Temple and Schur bounds for Mn₄Fe as a strip of 3 edge-sharing triangles

Sites 1, 2, 4, 5 are Mn³⁺ (s = 2); site 3 is Fe³⁺ (s = 5/2). H = Σ J Sᵢ·Sⱼ over 7 bonds (model values, cm⁻¹):
J = 30 on 1–3, 3–5
J = 20 on 2–3, 3–4
J = 10 on 1–2, 4–5
J = 6 on 2–4
Bound E(S), the lowest energy of total spin S, and find the ground state's spin.

Bounds are rounded outwards (lower ones down, upper ones up), and the squared elements w and the terms of Schur's sum are rounded up. Errors and differences come from the printed numbers.

With S(…) summing spins, H is H₀ = 10 S₁·S₂ + 10 S₄·S₅ + 20 S(1,2,4,5)·S₃ plus V = 10 S₁·S₃ + 6 S₂·S₄ + 10 S₃·S₅. If S(1,2), S(4,5) and S(1,2,4,5) have spins a, b and c, H₀ has Kambe's levels ε = 5 a(a+1) + 5 b(b+1) − 10 c(c+1) + 10 S(S+1) − 207.5. Piece by piece,
  10 S₃·S(1,5) ≥ −10×(5/2)×(4 + 1) = −125
  6 S₂·S₄ ≥ −6×2×(2 + 1) = −36
So V ≥ −125 − 36 = −161.

By Weyl, a sector's nth level is at least its nth ε − 161; ρ is this bound for n = 2. Its first Kambe state has ⟨H⟩ = η ≥ E, where each bond of V adds J × projection factors × the dot product of the groups it joins. V's squared elements w to other states follow from 6j symbols, and only nonzero ones are listed. Temple gives E ≥ η − Σw/(ρ − η) if η < ρ. The Schur complement gives E ≥ L if L < ρ and Σ w/(ε − 161 − L) ≤ η − L.

S = 11/2, 52 multiplets: (a, b, c) = (4, 4, 8) at ε = −370, (3, 4, 7) at −250, (4, 3, 7) at −250, (4, 4, 7) at −210, …
  η = −370 + 10×(1/4)×(−45/2) + 6×(1/2)×(1/2)×16 + 10×(1/4)×(−45/2) = −458.5, and ρ = −411.
  To (3, 4, 7) at −250: w = 10²×187/96 < 194.8
  To (4, 3, 7) at −250: w = 10²×187/96 < 194.8
  Temple: E ≥ −458.5 − 389.6/47.5 ≥ −466.71.
  Schur: L = −465.64 works, as 194.8/54.64 + 194.8/54.64 ≤ 3.566 + 3.566 = 7.132 ≤ 7.14.

S = 9/2, 67 multiplets: (a, b, c) = (3, 4, 7) at ε = −360, (4, 3, 7) at −360, (4, 4, 7) at −320, (3, 3, 6) at −260, …
  η = −360 + 10×(3/14)×(−20) + 6×(1/2)×(1/2)×12 + 10×(2/7)×(−20) = −442. The lowest ε is degenerate, so Weyl's E ≥ −521 stands.

S = 7/2, 76 multiplets: (a, b, c) = (3, 3, 6) at ε = −350, (2, 4, 6) at −340, (4, 2, 6) at −340, (3, 4, 6) at −310, …
  η = −350 + 10×(1/4)×(−35/2) + 6×(1/2)×(1/2)×9 + 10×(1/4)×(−35/2) = −424, and ρ = −501.
  To (2, 4, 6) at −340: w = 6²×12/7 < 61.72
  To (4, 2, 6) at −340: w = 6²×12/7 < 61.72
  To (3, 4, 6) at −310: w = (6×6 + 5×10)²×7/192 < 269.7
  To (4, 3, 6) at −310: w = (5×10 + 6×6)²×7/192 < 269.7
  To (4, 4, 6) at −270: w = 6²×15/112 < 4.822
  To (2, 3, 5) at −260: w = 10²×65/22 < 295.5
  To (3, 2, 5) at −260: w = 10²×65/22 < 295.5
  To (3, 4, 5) at −190: w = 10²×25/2112 < 1.184
  To (4, 3, 5) at −190: w = 10²×25/2112 < 1.184
  Temple fails, as η ≥ ρ.
  Schur: L = −503.24 works, as 61.72/2.24 + 61.72/2.24 + 269.7/32.24 + 269.7/32.24 + 4.822/72.24 + 295.5/82.24 + 295.5/82.24 + 1.184/152.24 + 1.184/152.24 ≤ 27.554 + 27.554 + 8.366 + 8.366 + 0.067 + 3.594 + 3.594 + 0.008 + 0.008 = 79.111 ≤ 79.24.

S = 5/2, 75 multiplets: (a, b, c) = (2, 3, 5) at ε = −330, (3, 2, 5) at −330, (1, 4, 5) at −310, (4, 1, 5) at −310, …
  η = −330 + 10×(1/5)×(−15) + 6×(1/2)×(1/2)×6 + 10×(3/10)×(−15) = −396. The lowest ε is degenerate, so Weyl's E ≥ −491 stands.

Diagonalization certifies −460.9652 ≤ E(11/2) ≤ −460.9651. Errors from that upper end, relative to η − E ≈ −458.5 + 460.9651 = 2.4651, with Schur and Ritz keeping the lowest Kambe states exactly:
  Weyl: ≥ −531 (2841%)
  Temple: ≥ −466.71 (233%)
  1 state: ≥ −465.64 (190%), ≤ −458.5 (100%)
  3 states: ≥ −461.030 (2.6%), ≤ −460.898 (2.7%)
  5 states: ≥ −460.990 (1.0%), ≤ −460.935 (1.2%)
  9 states: ≥ −460.9662 (0.045%), ≤ −460.9635 (0.065%)
Second-order perturbation theory, −458.5 − 194.8/120 − 194.8/120 ≈ −461.75, is too low by 32% of η − E.

For other spins Weyl gives E(3/2) ≥ −471 from (2, 2, 4), E(1/2) ≥ −441 from (1, 2, 3), E(13/2) ≥ −401 from (4, 4, 8), and no less for the rest. Schur improves that to E(3/2) ≥ −466.1. That leaves S = 3/2, 5/2, 7/2, 9/2 and 11/2 open. With every sector diagonalized, E(9/2) ≤ −463.256 and any other spin has E ≥ −460.9652, so 9/2 is lowest, by at least 2.2908 cm⁻¹.